Self-gravitating matter in 2D: 17 fermions with 5, 4, 4 and 4 in four internal states

In the 2D continuum, with ħ = G = m = 1, 17 fermions with 5, 4, 4 and 4 in four internal states have H = Σ pᵢ²/2 − Σ 1/rᵢⱼ, with 136 pairs. Bound the lowest energy E at zero total momentum.

Final and intermediate bounds are rounded outwards (lower ones down, upper ones up). Gaps come from the printed bounds.

1. Pairs. Since Σ pᵢ² = Σ (pᵢ − pⱼ)²/17, H is 2/17 of a sum over pairs of −∇² − 17/(2r), whose lowest even and odd levels are −289/4 and −289/36. Ignoring the Pauli principle, E ≥ −16·(289/4) = −1156.
The swaps of internal states sum to at least the total content (column − row) of the Young diagram with rows 5, 4, 4, 4, which is 10 + 2 − 2 − 6 = 4. So on average at least 70 pairs are odd in space, and E ≥ −(2/17)(66·(289/4) + 70·(289/36)) = −5644/9 ≥ −627.2.

2. Each particle as a nucleus. Following Lévy-Leblond, H = Σᵢ Σⱼ (pⱼ²/32 − 1/(2rᵢⱼ)) over j ≠ i. For each i the other 16 are independent fermions with levels −2/n², where n = 1/2, 3/2, 5/2, … has 1, 3, 5, … orbitals.
For five choices of i they fill the shells as 4, 12, and Σ 1/n² = 4/(1/4) + 12/(9/4) = 64/3.
For twelve choices of i they fill the shells as 4, 11, 1, and Σ 1/n² = 4/(1/4) + 11/(9/4) + 1/(25/4) = 4736/225.
So E ≥ −2·(5·(64/3) + 12·(4736/225)) = −53888/75 ≥ −718.6.

3. A determinant. Fill the unit oscillator's orbitals, labelled by right and left circular quanta: (0,0) (1,0) (0,1) (2,0) (1,1) for one internal state; (0,0) (1,0) (0,1) (1,1) for three internal states. The pair distribution follows from the form factors ⟨a|e^(ik·r)|b⟩, quoted without e^(−x/2), where x = k²/2. Each mode contributes the Laguerre polynomial Lₙ(y) on the diagonal, and the squared modulus (m!/n!)y^(n−m)[Lₘ^(n−m)(y)]² between m < n quanta, with y = x/2. The squared form factors between different orbitals are x/2 for (0,0)(1,0), (0,0)(0,1); x²/8 for (0,0)(2,0); x²/4 for (0,0)(1,1), (1,0)(0,1); x − x²/2 + x³/16 for (1,0)(2,0); x/2 − x²/2 + x³/8 for (1,0)(1,1), (0,1)(1,1); x³/16 for (0,1)(2,0); x²/2 − x³/4 + x⁴/32 for (2,0)(1,1).
The diagonal form factors sum to 17 − 9x + 9x²/8, whose square is 289 − 306x + 477x²/4 − 81x³/4 + 81x⁴/64.
Exchange removes the sum of all squared moduli, 5 + 5x²/2 − x³/2 + 9x⁴/64 (one internal state) and 4 + x² + x⁴/16 (each of three internal states).
Halving the rest, Σ⟨e^(ik·rᵢⱼ)⟩ = (136 − 153x + 455x²/8 − 79x³/8 + 15x⁴/32)e^(−x). By Fourier transformation, xʲe^(−x) adds to ⟨rˢ⟩ the Gaussian's value times (−s/2)(1 − s/2)…(j − 1 − s/2).
In Σ⟨1/rᵢⱼ⟩ the powers of x count as 1, 1/2, 3/4, 15/8, … times √(π/2), which gives (136 − 153/2 + 1365/32 − 1185/64 + 1575/512)·√(π/2) ≥ 108.68.
No particle can lose a quantum, so the centre of mass is in its ground state, and the relative motion has the oscillator energy 18 + 16 = 34, half of it kinetic.
The best dilation gives E ≤ −108.68²/68 ≤ −173.6. Jensen's inequality with Σ⟨rᵢⱼ²⟩ = 578 would have given only −136³/(578·68) = −64.

Result: −627.2 ≤ E ≤ −173.6. Relative to the trial state's total binding, 173.6, the gaps are 566% (pairs), 261% (even and odd pairs) and 314% (Lévy-Leblond). As bosons in one Gaussian, the 17 would reach −(136·√(π/2))²/32 ≤ −907.9, so the Pauli principle costs at least 280.7.

Second case. With ħ = G = m = 1, 17 fermions with 3, 3, 3, 3, 3 and 2 in six internal states have H = Σ pᵢ²/2 − Σ 1/rᵢⱼ, with 136 pairs.

1. Pairs. Since Σ pᵢ² = Σ (pᵢ − pⱼ)²/17, H is 2/17 of a sum over pairs of −∇² − 17/(2r), whose lowest even and odd levels are −289/4 and −289/36. Ignoring the Pauli principle, E ≥ −16·(289/4) = −1156.
The swaps of internal states sum to at least the total content (column − row) of the Young diagram with rows 3, 3, 3, 3, 3, 2, which is 3 + 0 − 3 − 6 − 9 − 9 = −24. So on average at least 56 pairs are odd in space, and E ≥ −(2/17)(80·(289/4) + 56·(289/36)) = −6596/9 ≥ −732.9.

2. Each particle as a nucleus. Following Lévy-Leblond, H = Σᵢ Σⱼ (pⱼ²/32 − 1/(2rᵢⱼ)) over j ≠ i. For each i the other 16 are independent fermions with levels −2/n², where n = 1/2, 3/2, 5/2, … has 1, 3, 5, … orbitals.
For 17 choices of i they fill the shells as 6, 10, and Σ 1/n² = 6/(1/4) + 10/(9/4) = 256/9.
So E ≥ −2·(17·(256/9)) = −8704/9 ≥ −967.2.

3. A determinant. Fill the unit oscillator's orbitals, labelled by right and left circular quanta: (0,0) (1,0) (0,1) for five internal states; (0,0) (1,0) for one internal state. The squared form factors between different orbitals are x/2 for (0,0)(1,0), (0,0)(0,1); x²/4 for (1,0)(0,1).
The diagonal form factors sum to 17 − 11x/2, whose square is 289 − 187x + 121x²/4.
Exchange removes the sum of all squared moduli, 3 + x² (each of five internal states) and 2 + x²/4 (one internal state).
Halving the rest, Σ⟨e^(ik·rᵢⱼ)⟩ = (136 − 187x/2 + 25x²/2)e^(−x).
In Σ⟨1/rᵢⱼ⟩ the powers of x count as 1, 1/2, 3/4 times √(π/2), which gives (136 − 187/4 + 75/8)·√(π/2) ≥ 123.60.
No particle can lose a quantum, so the centre of mass is in its ground state, and the relative motion has the oscillator energy 11 + 16 = 27, half of it kinetic.
The best dilation gives E ≤ −123.60²/54 = −21218/75 ≤ −282.9. Jensen's inequality with Σ⟨rᵢⱼ²⟩ = 459 would have given only −136³/(459·54) ≤ −101.4.

Result: −732.9 ≤ E ≤ −282.9. Relative to the trial state's total binding, 282.9, the gaps are 309% (pairs), 159% (even and odd pairs) and 242% (Lévy-Leblond). As bosons in one Gaussian, the 17 would reach −(136·√(π/2))²/32 ≤ −907.9, so the Pauli principle costs at least 175.